Error bounds on the kinetic energy of OCl

OCl has a bond of 1.58 Å, with z pointing from O to Cl. Ĥ is the Coulomb Hamiltonian of 9 electrons (16 more are frozen) in 8 orbitals: 2π⁴ 7σ² 3π³ of Hartree–Fock (ROHF) in cc-pVTZ, and the 3 virtual combinations with the largest summed exchange integrals with them. Its rounded integrals define a finite-basis problem, not the continuum one. Energies are in mEh, with totals counted from E(ROHF) = −534.296 Eh. The spin-averaged Fock levels are 2π −653/−557, 7σ −645 (57% on O), 3π −448/−256, 8σ 1346 and 1δ 4435/4441. Percentages are uncertified weights of orbitals on atoms and, below, of vectors in excitations i → a of the ROHF determinant (only the largest are listed).

ψ is the lowest of 588 ²B₂ states (in C₂v), and A is the kinetic energy, ½Σp² over the 9 active electrons (in Eh). Operators are projected on these states. Enclose ⟨A⟩ in ψ from the means E, a and standard deviations σ, Δ of Ĥ, A in trial states φ: Ritz vectors in the Hartree–Fock determinant's Krylov spaces. A sharp floor under the second level may be used. Bounds are rounded outwards. Widths are taken from the printed bounds; other table entries, intermediate steps and diagnostics use unrounded values.

As an exception, ratios quoted in the text come from the printed numbers. Bounds on sin θ are rounded up, and the worst-case cos θ down.

The one-electron matrix of A has the rounded eigenvalues 2.17, 2.2, 2.48, 2.65, 2.76, 5.76, 6.82, 6.83. Filling the unrounded ones from either end with 5 up spins and 4 down spins gives A₋ = 21.7 ≤ A ≤ A₊ = 47.1. Shell by shell, ROHF gives 4×2.228 (2π) + 2×2.552 (7σ) + 3×2.643 (3π) ≈ 21.95. The determinant's Δ² = 2×0.488² (7σ → 8σ) + 0.164² (2π → 3π) + 2×0.0608² (7σ → 1δ) ≈ 0.71², and its σ² = 348² is 33% 2π 3π → 1δ², 22% 7σ² → 8σ² and 15% 2π² → 1δ². The second ²B₂ level (97% 2π → 3π), rounded down, is β = 266. A verified Cholesky factorization of Ĥ − β plus a rank-one term proves that only ψ lies below it (this step needs the whole matrix, and is not timed below).

Write ψ = φ cos θ + χ sin θ, with χ ⊥ φ. Any admixture of levels above β adds to the spread of φ's energy, so (Temple, Eckart) tan θ ≤ σ/(β − E), which for Krylov 2 is 140.8/(266 + 17.6): at worst, sin θ = 0.445 and cos θ = 0.8955. If B ⪰ 0 has mean b in φ, Cauchy–Schwarz gives ⟨B⟩ ≥ ⟨ψ|B|φ⟩²/b ≥ (b cos θ − Δ sin θ)²/b for a positive bracket (Weinhold). Here a = 21.96 and Δ = 0.8035. For B = A − 21.7 the bracket is 0.26×0.8955 − 0.8035×0.445 = −0.12, which adds nothing to A₋. For B = 47.1 − A the bracket is 25.14×0.8955 − 0.8035×0.445 = 22.16, so ⟨A⟩ ≤ 47.1 − 22.16²/25.14 ≈ 27.6.

The same steps for each trial state, with the milliseconds taken to find it, give:
φ | dimension | ms | E | σ | a | Δ | sin θ ≤ | lower | upper
ROHF | 1 | <0.1 | 0.0 | 348 | 21.95 | 0.714 | 0.795 | A₋ | 38.5
Krylov 2 | 2 | 0.7 | −17.6 | 141 | 21.96 | 0.803 | 0.445 | A₋ | 27.6
Krylov 4 | 4 | 1 | −22.6 | 37.5 | 21.98 | 0.836 | 0.129 | 21.80 | 22.61
Krylov 6 | 6 | 2 | −22.9 | 20.7 | 21.98 | 0.842 | 0.0714 | 21.87 | 22.23
Krylov 8 | 8 | 3 | −23.1 | 17.9 | 21.98 | 0.845 | 0.0620 | 21.88 | 22.19
Krylov 12 | 12 | 4 | −23.3 | 8.16 | 21.97 | 0.837 | 0.0282 | 21.92 | 22.04
Krylov 16 | 16 | 5 | −23.3 | 1.87 | 21.968 | 0.834 | 0.00646 | 21.957 | 21.981
Krylov 24 | 24 | 7 | −23.3 | 0.0352 | 21.96805 | 0.834 | 0.000122 | 21.96785 | 21.96826

The ROHF value, 21.945159, is first excluded by Krylov 16, and Krylov 24 proves that correlation in this space raises ⟨A⟩ by 0.02269 to 0.02311 Eh. The width at Krylov 24 is 1.8% of 0.0229, the distance from ROHF's 21.9452 to the uncertified true 21.9681.

Diagonalization (uncertified) gives E₀ = −23.32 and ⟨A⟩ = 21.968062, and locates the slack. For some of the trial states, the table compares the bound on sin θ that an exact E₀ would allow with the true value, and then shows what the error χ is made of and how much it changes ⟨A⟩:
φ | E − E₀ | Eckart's √((E − E₀)/(β − E₀)) | true sin θ | χ | unsigned cosine of χ and (A − a)φ | linear term, sin 2θ ⟨χ, Aφ⟩ | ⟨A⟩ − a
Krylov 2 | 5.7 | 0.15 | 0.062 | 50% doubles | 0.049 | −0.0049 | 0.0036
Krylov 4 | 0.71 | 0.050 | 0.042 | 91% singles | 0.18 | −0.013 | −0.012
Krylov 6 | 0.41 | 0.038 | 0.036 | 97% singles | 0.24 | −0.014 | −0.014
Krylov 8 | 0.26 | 0.031 | 0.027 | 99% singles | 0.29 | −0.013 | −0.013
Krylov 12 | 0.012 | 0.0064 | 0.0026 | 83% singles | 0.53 | −0.0023 | −0.0022

At Krylov 4, the bound on sin θ is 3.1 times the truth: it allows for an error only 289 above E₀, while the root-mean-square excitation is 886.

With Krylov 24's sin θ ≤ 0.000122, other observables are bounded too:
observable | range | ROHF | a | Δ | lower | upper
dipole moment μ_z, Σqz over all charges q, about the centre of nuclear charge (in D) | [−4.5, 38] | 0.7972 | 1.0338 | 4.37 | 1.0327 | 1.0349
occupation of 8σ, the number of electrons in that orbital | [0, 2] | 0 | 0.007916 | 0.115 | 0.007888 | 0.007944

Varying O–Cl, with new orbitals, Krylov 24 gives:
O–Cl | β − E | σ | sin θ ≤ | range | a | Δ | lower | upper
1.58 Å | 289 | 0.0352 | 0.000122 | [21.7, 47.1] | 21.96805 | 0.834 | 21.96785 | 21.96826
1.80 Å | 267 | 0.248 | 0.000928 | [21.3, 46.4] | 21.6389 | 0.959 | 21.6371 | 21.6408
2.10 Å | 228 | 1.11 | 0.00490 | [20.9, 45.7] | 21.371 | 1.09 | 21.360 | 21.383
2.50 Å | 189 | 2.01 | 0.0107 | [20.8, 45.2] | 21.332 | 1.27 | 21.305 | 21.362

So ⟨A⟩ falls at each step up to 2.10 Å.